Intermediate Hamiltonians for a Coulomb potential with an exponential well in two dimensions

In the continuum in two dimensions, H = −½∇² + V(r) in atomic units, with V(r) = −1/r − 8e^(−r). Bound the lowest level E with |m| = 1 and with |m| = 2, by splitting off a solvable Coulomb Hamiltonian H₀ and projecting the rest on N functions. Errors, in brackets, are relative to the binding energy.

Bounds are rounded outwards (lower ones down, upper ones up), and the Sturmians' κ and Z in the safe direction. Errors come from the printed numbers.

Write H = H₀ + W with W > 0. By Cauchy–Schwarz, W ≥ Σ|i⟩(B⁻¹)ᵢⱼ⟨j| for any N functions, where Bᵢⱼ = ⟨i|1/W|j⟩. Bazley takes H₀'s lowest eigenstates, so the levels are bounded below by those of an N×N matrix, but capped at the first level of H₀ that is left out. Ritz's upper bound uses ⟨i|W|j⟩ in place of B⁻¹. Integrals and eigenvalues are enclosed in interval arithmetic, and errors are measured from the middle of a validated node count's interval. The tables give that matrix's lowest eigenvalue, the cap, and the resulting bounds.

For |m| = 1, −2.66190330 < E < −2.66190329, and the next level is between −0.6365 and −0.6364. The base potential −4.2/r leaves W = 3.2/r − 8e^(−r). H₀'s levels begin −3.92, −1.4112 and −0.72, and its first two reduced radial functions are r^(3/2) e^(−14r/5) and (1 − 28r/25)r^(3/2) e^(−42r/25). In the first, ⟨1/W⟩ ≈ 1.74845, whose inverse 0.571935 replaces ⟨W⟩ = 54166336/29648025 ≈ 1.82698. For N = 2, with normalized functions, B ≈ [[1.748449, −0.4823497], [−0.4823497, 1.877156]] and B⁻¹ ≈ [[0.615572, 0.158176], [0.158176, 0.573365]].
N | matrix's lowest | cap | lower | Ritz | lower, next level
1 | −3.348 | −1.4112 | −3.35 (26%) | −2.09 (21%) | −1.412 (122%)
2 | −3.315 | −0.72 | −3.32 (25%) | −2.33 (12%) | −0.828 (30%)
3 | −3.301 | −98/225 | −3.31 (24%) | −2.37 (11%) | −0.828 (30%)
4 | −3.294 | −882/3025 | −3.30 (24%) | −2.39 (10%) | −0.828 (30%)
6 | −3.288 | −0.1568 | −3.29 (24%) | −2.40 (9.8%) | −0.828 (30%)

The deeper base −17/r, tuned for N = 6, has the levels −578/9, −23.12 and −578/49. In its lowest state, ⟨1/W⟩ ≈ 0.01206772, whose inverse 82.8657 replaces ⟨W⟩ ≈ 114.158. For N = 2, with normalized functions, B ≈ [[0.01206772, −0.004869375], [−0.004869375, 0.03936740]] and B⁻¹ ≈ [[87.2188, 10.7881], [10.7881, 26.7361]].
N | matrix's lowest | cap | lower | Ritz | lower, next level
1 | 18.64 | −23.12 | −23.2 (772%) | 50.0 (1980%) | −23.2 (3550%)
2 | −1.195 | −578/49 | −11.80 (343%) | −0.18 (93%) | −11.8 (1750%)
3 | −2.6337 | −578/81 | −7.14 (168%) | −2.586 (2.9%) | −7.14 (1020%)
4 | −2.66933 | −578/121 | −4.78 (80%) | −2.6554 (0.24%) | −4.78 (651%)
6 | −2.66934 | −578/225 | −2.6694 (0.28%) | −2.6554 (0.24%) | −2.57 (304%)
The cap sets the lower bound on E at N = 1, 2, 3 and 4.

Bound Coulomb states are not complete, but the Sturmians Sₙ, which are r^(3/2) e^(−κr) times Laguerre polynomials orthonormal in the weight 1/r, are. With a base −Z/r, they make H₀ + ½κ² diagonal, with entries κ(n + 1.5) − Z for n = 0, 1, …. Projecting W on Sₙ/r then proves E ≥ −½κ² if that diagonal plus B⁻¹ is positive, and no omitted entry is negative. Any Z ≥ 4 keeps W positive, and Z is taken about as large as the omitted entries allow. The Ritz column uses its own κ, at which −½κ² is its result. For N = 1, κ = 2.321 and Z = 5.8 give the entries −2.3185 and 0.0025, and B⁻¹ ≈ 2.31863 lifts the first to 0.00013. For N = 2, κ = 2.30797 and Z = 8 give the entries −4.538045, −2.230075 and 0.077895. Then B ≈ [[0.21911052, −0.017167934], [−0.017167934, 0.21231892]], and the sum [[0.0549610, 0.371387], [0.371387, 2.50985]] has determinant 0.000016.
N | κ | Z | lower | Sturmian Ritz | time
1 | 2.321 | 5.8 | −2.694 (1.2%) | −2.54 (4.6%) | 0.1 s
2 | 2.30797 | 8 | −2.6634 (0.056%) | −2.624 (1.4%) | 0.3 s
3 | 2.307389 | 10.3 | −2.66203 (0.0048%) | −2.6602 (0.064%) | 0.4 s
4 | 2.307355 | 12.6 | −2.661944 (0.0015%) | −2.66174 (0.0061%) | 0.5 s
6 | 2.30733812 | 17 | −2.6619047 (0.000053%) | −2.661869 (0.0013%) | 1.0 s
From below, two Sturmians beat the best result with six bound states.

For |m| = 2, −0.9511311 < E < −0.9511310, and the next level is between −0.13639 and −0.13638. With the base −4.2/r, H₀'s levels begin −1.4112, −0.72 and −98/225, and its first two reduced radial functions are r^(5/2) e^(−42r/25) and (1 − 12r/25)r^(5/2) e^(−6r/5). In the first, ⟨1/W⟩ ≈ 2.45859, whose inverse 0.406737 replaces ⟨W⟩ ≈ 0.474660. For N = 2, with normalized functions, B ≈ [[2.45859, 0.402585], [0.402585, 1.82754]] and B⁻¹ ≈ [[0.421958, −0.0929522], [−0.0929522, 0.567660]].
N | matrix's lowest | cap | lower | Ritz | lower, next level
1 | −1.0045 | −0.72 | −1.005 (5.7%) | −0.936 (1.6%) | −0.720 (428%)
2 | −0.9994 | −98/225 | −1.000 (5.1%) | −0.9417 (0.99%) | −0.436 (220%)
3 | −0.9969 | −882/3025 | −0.997 (4.8%) | −0.9430 (0.85%) | −0.292 (114%)
4 | −0.9957 | −882/4225 | −0.996 (4.7%) | −0.9434 (0.81%) | −0.209 (53%)
6 | −0.9945 | −882/7225 | −0.995 (4.6%) | −0.9437 (0.78%) | −0.1464 (7.3%)

The deeper base −11/r, tuned for N = 6, has the levels −9.68, −242/49 and −242/81. In its lowest state, ⟨1/W⟩ ≈ 0.0934207, whose inverse 10.7043 replaces ⟨W⟩ ≈ 13.4060. For N = 2, with normalized functions, B ≈ [[0.0934207, −0.0324734], [−0.0324734, 0.197439]] and B⁻¹ ≈ [[11.3534, 1.86732], [1.86732, 5.37198]].
N | matrix's lowest | cap | lower | Ritz | lower, next level
1 | 1.024 | −242/49 | −4.94 (419%) | 3.73 (492%) | −4.94 (3520%)
2 | −0.9143 | −242/81 | −2.99 (214%) | −0.883 (7.2%) | −2.99 (2090%)
3 | −0.95228 | −2 | −2.00 (110%) | −0.9496 (0.16%) | −2.00 (1370%)
4 | −0.95228 | −242/169 | −1.432 (51%) | −0.9496 (0.16%) | −1.44 (956%)
6 | −0.95229 | −242/289 | −0.9523 (0.12%) | −0.9496 (0.16%) | −0.838 (514%)
The cap sets the lower bound on E at N = 1, 2, 3 and 4.

With Sturmians, the entries are κ(n + 2.5) − Z. For N = 1, κ = 1.394 and Z = 4.87 give the entries −1.385 and 0.009, and B⁻¹ ≈ 1.38616 lifts the first to 0.0012. For N = 2, κ = 1.384 and Z = 6.2 give the entries −2.74, −1.356 and 0.028. Then B ≈ [[0.3560528, 0.06211117], [0.06211117, 0.3044774]], and the sum [[0.172204, −0.594068], [−0.594068, 2.04950]] has determinant 0.000015.
N | κ | Z | lower | Sturmian Ritz | time
1 | 1.394 | 4.87 | −0.972 (2.2%) | −0.768 (19%) | 0.1 s
2 | 1.384 | 6.2 | −0.9578 (0.70%) | −0.940 (1.2%) | 0.3 s
3 | 1.381 | 7.5 | −0.9536 (0.26%) | −0.9439 (0.76%) | 0.4 s
4 | 1.37966 | 8.9 | −0.95174 (0.064%) | −0.9460 (0.54%) | 0.5 s
6 | 1.379236 | 11.7 | −0.951146 (0.0016%) | −0.95068 (0.047%) | 1.1 s
From below, four Sturmians beat the best result with six bound states.